Counting the levels of the cubic soft-core Coulomb potential

In the continuum in three dimensions, H = −½∇² + V(r) in atomic units, with V(r) = −1/(r³ + 8)^(1/3). For E = −0.01, −0.02 and −0.04, limit the number N(ℓ) of levels below E with angular momentum ℓ, and the total Σ(2ℓ + 1)N(ℓ).

Limits and their constants are rounded outwards to the digits shown (lower ones down, upper ones up), before being turned into whole counts. The tables' limits and the percentages come from the printed numbers.

In t = ln r, N(ℓ) counts the levels of −d²/dt² − q below −λ², where λ = ℓ + ½ and q = r²(E − V)/0.5. At E = −0.01, q = 2r²/(8 + r³)^(1/3) − 0.02r², which peaks at r ≈ 50 and vanishes at 100. As q ≤ 50 ≤ 7.5², only ℓ ≤ 6 can count (Hardy). Each nodal interval needs its own share of ∫q₊^p dt, where q₊ = max(q, 0) (Bargmann for p = 1, otherwise Glaser–Martin–Grosse–Thirring):
∫q₊ dt ≈ 97.262, times 1/2, gives N ≤ 48.64/λ
∫q₊² dt ≈ 3320.3, times 3/16, gives N ≤ 622.6/λ³
∫q₊⁴ dt ≈ 5710400, times 945/8192, gives N ≤ 658800/λ⁷
∫√q₊ dt ≈ 20.032, times 2/π, gives N ≤ 12.76, as V is monotonic (Calogero–Cohn)
Solvable wells in t, with y ∝ r^b, give both limits. Morse's c + A(2y − y²) has ⌈(√A − √(λ² − c))/|b| − ½⌉ levels. A negative count means none. Interval arithmetic proves:
(a) Aimed at ℓ = 0, y = r/50 allows q ≥ −1.1 + 51(2y − y²), so N ≥ ⌈6.641 − √(λ² + 1.1)⌉.
(b) Aimed at ℓ = 0, y = r/50 allows q ≤ 50(2y − y²), so N ≤ ⌈6.572 − λ⌉.
The table has the three integral limits that depend on λ, which are to be rounded down, and the lettered ones, which are to be rounded up. Then come the range that all the limits prove, Calogero and Cohn's included, and the true N from a validated node count.
ℓ | p=1 | p=2 | p=4 | (a) | (b) | proved | N
0 | 97.3 | 4990 | 84400000 | 5.47 | 6.08 | 6–7 | 6
1 | 32.5 | 185 | 38600 | 4.81 | 5.08 | 5–6 | 5
2 | 19.5 | 39.9 | 1080 | 3.92 | 4.08 | 4–5 | 5
3 | 13.9 | 14.6 | 103 | 2.98 | 3.08 | 3–4 | 4
4 | 10.9 | 6.84 | 17.7 | 2.02 | 2.08 | 3 | 3
5 | 8.85 | 3.75 | 4.33 | 1.04 | 1.08 | 2 | 2
6 | 7.49 | 2.27 | 1.35 | 0.05 | 0.08 | 1 | 1
The total, 136, is bracketed by 6 + 15 + 20 + 21 + 27 + 22 + 13 = 124 and 7 + 18 + 25 + 28 + 27 + 22 + 13 = 140. For ℓ ≤ 6, Bargmann alone allows 648, and all the integrals 292. Numerically, as λ rises from ½, N drops at λ ≈ 1.40, 2.54, 3.56, 4.57, 5.57 and 6.57. These have Σλ ≈ 24.21 and Σλ³ ≈ 616.1, which are 50% and 99% of their Lieb–Thirring limits, 48.64 and 622.6.

At E = −0.02, q = 2r²/(8 + r³)^(1/3) − 0.04r², which peaks at r ≈ 25 and vanishes at 50.0. As q ≤ 25 ≤ 5.5², only ℓ ≤ 4 can count. The integrals are about 47.263, 821.08, 355400 and 13.516, so N ≤ 23.64/λ, 154.0/λ³, 41000/λ⁷ and 8.61.
(a) Aimed at ℓ = 0, y = r/25 allows q ≥ −1.15 + 26(2y − y²), so N ≥ ⌈4.599 − √(λ² + 1.15)⌉.
(b) Aimed at ℓ = 0, y = r/25 allows q ≤ 25(2y − y²), so N ≤ ⌈4.500 − λ⌉.
ℓ | p=1 | p=2 | p=4 | (a) | (b) | proved | N
0 | 47.3 | 1240 | 5250000 | 3.41 | 4.00 | 4 | 4
1 | 15.8 | 45.7 | 2400 | 2.75 | 3.00 | 3 | 3
2 | 9.46 | 9.86 | 67.2 | 1.87 | 2.00 | 2 | 2
3 | 6.76 | 3.60 | 6.38 | 0.93 | 1.00 | 1 | 1
4 | 5.26 | 1.69 | 1.10 | −0.03 | 0.00 | 0 | 0
The total is exactly 4 + 9 + 10 + 7 = 30.

At E = −0.04, q = 2r²/(8 + r³)^(1/3) − 0.08r², which peaks at r ≈ 13 and vanishes at 25.0. As q ≤ 12.47 ≤ 4.5², only ℓ ≤ 3 can count. The integrals are about 22.266, 197.37, 21612 and 8.8941, so N ≤ 11.14/λ, 37.01/λ³, 2494/λ⁷ and 5.67.
(a) Aimed at ℓ = 0, y = r/12 allows q ≥ −1.25 + 13(2y − y²), so N ≥ ⌈3.105 − √(λ² + 1.25)⌉.
(b) Aimed at ℓ = 0, y = r/13 allows q ≤ 13(2y − y²), so N ≤ ⌈3.106 − λ⌉.
ℓ | p=1 | p=2 | p=4 | (a) | (b) | proved | N
0 | 22.3 | 297 | 320000 | 1.88 | 2.61 | 2–3 | 3
1 | 7.43 | 10.97 | 146 | 1.23 | 1.61 | 2 | 2
2 | 4.46 | 2.37 | 4.09 | 0.36 | 0.61 | 1 | 1
3 | 3.19 | 0.87 | 0.39 | −0.57 | −0.39 | 0 | 0
The total, 14, is bracketed by 2 + 6 + 5 = 13 and 3 + 6 + 5 = 14.